Testing the correlations of four spins 1/2

Let Cᵢⱼ = 4⟨Sᵢ·Sⱼ⟩, with ħ = 1. Does any state have these values?
  (a) C₁₂ = 0.1, C₁₃ = −2.4, C₁₄ = −0.3, C₂₃ = −0.1, C₂₄ = −2.9, C₃₄ = 0.1
  (b) C₁₂ = −0.8, C₁₃ = −0.2, C₁₄ = −1.1, C₂₃ = −2.1, C₂₄ = 0, C₃₄ = −0.6
  (c) C₁₂ = −0.3, C₁₃ = −1.2, C₁₄ = −0.9, C₂₃ = −0.1, C₂₄ = −1.2, C₃₄ = −0.3
  (d) C₁₂ = −0.8, C₁₃ = −0.1, C₁₄ = −1.9, C₂₃ = −1.9, C₂₄ = −0.1, C₃₄ = −0.8

(a) Each lies in a pair's range, [−3, 1]. The total spin S of a group fixes Σ Sᵢ·Sⱼ over its pairs at [S(S+1) − Σ s(s+1)]/2, and two groups with largest spins a ≥ b have a scalar product of at least −b(a + 1). So sums of C have floors, which the tables test on each group of sites.

For three sites, the sum over all pairs is at least 4·(3/4 − 3·(3/4))/2, at S = 1/2. The sum from each site in turn to the rest, such as C₁₂ + C₁₃, is at least 4·(−1/2)·2.
sites | all pairs ≥ −3 | each site with the rest ≥ −4
1 2 3 | −2.4 | −2.3, 0, −2.5
1 2 4 | −3.1 | −0.2, −2.8, −3.2
1 3 4 | −2.6 | −2.7, −2.3, −0.2
2 3 4 | −2.9 | −3, 0, −2.8

So no state has them: C₁₂ + C₁₄ + C₂₄ = 0.1 − 0.3 − 2.9 = −3.1 is 3.3% beyond its floor.

(b) Each lies in a pair's range, [−3, 1].

sites | all pairs ≥ −3 | each site with the rest ≥ −4
1 2 3 | −3.1 | −1, −2.9, −2.3
1 2 4 | −1.9 | −1.9, −0.8, −1.1
1 3 4 | −1.9 | −1.3, −0.8, −1.7
2 3 4 | −2.7 | −2.1, −2.7, −0.6

So no state has them: C₁₂ + C₁₃ + C₂₃ = −0.8 − 0.2 − 2.1 = −3.1 is 3.3% beyond its floor.

(c) Each lies in a pair's range, [−3, 1].

sites | all pairs ≥ −3 | each site with the rest ≥ −4
1 2 3 | −1.6 | −1.5, −0.4, −1.3
1 2 4 | −2.4 | −1.2, −1.5, −2.1
1 3 4 | −2.4 | −2.1, −1.5, −1.2
2 3 4 | −1.6 | −1.3, −0.4, −1.5

For four sites, the sum over all pairs is at least 4·(0 − 4·(3/4))/2, at S = 0. The sum from each site in turn to the rest, such as C₁₂ + C₁₃ + C₁₄, is at least 4·(−1/2)·(5/2). The three ways of splitting them into two pairs give sums such as C₁₃ + C₁₄ + C₂₃ + C₂₄, of at least 4·(−1)·2.
sites | all pairs ≥ −6 | each site with the rest ≥ −5 | two against two ≥ −8
1 2 3 4 | −4 | −2.4, −1.6, −1.6, −2.4 | −3.4, −1.6, −3

All pass, which alone proves nothing. They belong to the mixture of 40% (1,4)↓₂↑₃, 30% ↓₁↑₂↑₃↓₄ and 30% (1,3)(2,4), where (i,j) is a singlet and an arrow a fully polarized spin.

(d) Each lies in a pair's range, [−3, 1].

sites | all pairs ≥ −3 | each site with the rest ≥ −4
1 2 3 | −2.8 | −0.9, −2.7, −2
1 2 4 | −2.8 | −2.7, −0.9, −2
1 3 4 | −2.8 | −2, −0.9, −2.7
2 3 4 | −2.8 | −2, −2.7, −0.9

sites | all pairs ≥ −6 | each site with the rest ≥ −5 | two against two ≥ −8
1 2 3 4 | −5.6 | −2.8, −2.8, −2.8, −2.8 | −4, −5.4, −1.8

All pass. They belong to the mixture of 60% (1,4)(2,3), 30% (1,2)(3,4) and 10% ↑₁↑₂↓₃↓₄.